The mixture A₅B₄ in a one-dimensional trap, with contact forces

Five bosons A of mass 6 and four bosons B of mass 1 move in ℝ, each with p²/2m + ½mx² (ħ = ω = 1). A pair at distance r has V = −0.2δ(r) for AA, V = 0.1δ(r) for AB and V = 0.1δ(r) for BB. E is the ground-state energy.

Bounds, including those on the pairs' levels, are rounded outwards (lower ones down, upper ones up). The gap and percentages come from the printed numbers.

The total mass is 30 + 4 = 34. Post's identity makes H − 1/2 a sum of pair terms ½wp² + ½kr² + V, with k = mm′/34 and w = (m + m′)²/(34mm′). For gδ(r) the lowest level is η√(wk), where 2Γ(¾ − η/2)/Γ(¼ − η/2) = −γ and γ = g/(w³k)^¼.
pair | number | k | w | √(wk) | γ | η | level ≥
AA | 10 | 18/17 | 2/17 | 0.3529 | −0.9815 | −0.3208 | −0.1133
AB | 20 | 3/17 | 49/204 | 0.2059 | 0.4497 | 0.7139 | 0.1469
BB | 6 | 1/34 | 2/17 | 0.05882 | 1.202 | 0.9423 | 0.0554
So E ≥ 0.5 − 10 × 0.1133 + 20 × 0.1469 + 6 × 0.0554 = 2.6374.

The internal kinetic energy of A₅ and B₄ can be reshared, since any normalized mix of pᵢ − P/N, pⱼ − P′/N′ and two species' relative momentum is conjugate to r, with P and P′ their total momenta. A share s from N bosons of total mass M gives like pairs w = 4s/M, and n unlike pairs √w = Σ√(s(N − 1)²/Mn) + √((M + M′)²/34MM′n). A gives 0.984 (was 15/17) to AA and 0.016 (was 2/17) to AB; B gives 0.856 (was 15/17) to AB and 0.144 (was 2/17) to BB (20 ms to optimize).
pair | w, rounded down | √(wk) | γ | η | level ≥
AA | 0.984 × 2/15 ≥ 0.13120 | 0.3727 | −0.9044 | −0.2334 | −0.0870
AB | [√(0.016 × 2/75) + √(0.856 × 9/80) + √(17/1200)]² ≥ 0.20250 | 0.1890 | 0.5111 | 0.7377 | 0.1394
BB | 0.144 × 1 ≥ 0.14400 | 0.06508 | 1.033 | 0.9013 | 0.0586
Now E ≥ 0.5 − 10 × 0.0870 + 20 × 0.1394 + 6 × 0.0586 = 2.7696.

From above take exp(−½Σar²), with a = 2.1 for AA, 0.14 for AB and 0.014 for BB. A pair has ⟨r²⟩ = (1/2)R and ⟨δ⟩ = 1/√(πR), where R is its resistance in a network of conductances a. Modes within A have stiffness 5 × 2.1 + 4 × 0.14 = 11.06 and within B have stiffness 5 × 0.14 + 4 × 0.014 = 0.756. Energies are rounded up.
pair | R | (1/4)a(1/m + 1/m′) | (1/4)kR | ⟨V⟩ | all such pairs
AA | 2/11.06 ≈ 0.1808 | 0.1750 | 0.0479 | −0.2653 | −0.4240
AB | (4/5)/11.06 + (3/4)/0.756 + 1/2.800 ≈ 1.422 | 0.0409 | 0.0628 | 0.0474 | 3.0220
BB | 2/0.756 ≈ 2.646 | 0.0070 | 0.0195 | 0.0347 | 0.3672
With the centre of mass, E ≤ 3.4652.

So 2.7696 ≤ E ≤ 3.4652. The gap 0.6956 is 18% of the trial state's Σ|⟨V⟩| = 3.81, and resharing closed 16% of Post's. Gaussians of the unrounded widths overshoot the reshared levels by totals of 0.5098 for AA, 0.1283 for AB and 0.0552 for BB, leaving 0.0023 for the trial state's extra kinetic energy and rounding. Attraction wins, as E is below the free 4.5.

Changing only AB gives:
V for AB | A's share to AB | Post | reshared | upper
−0.1δ(r) | 0.043 | 0.507 | 0.572 | 1.357
0.05δ(r) | 0.017 | 2.235 | 2.365 | 2.977
0.2δ(r) | 0.02 | 3.261 | 3.379 | 4.366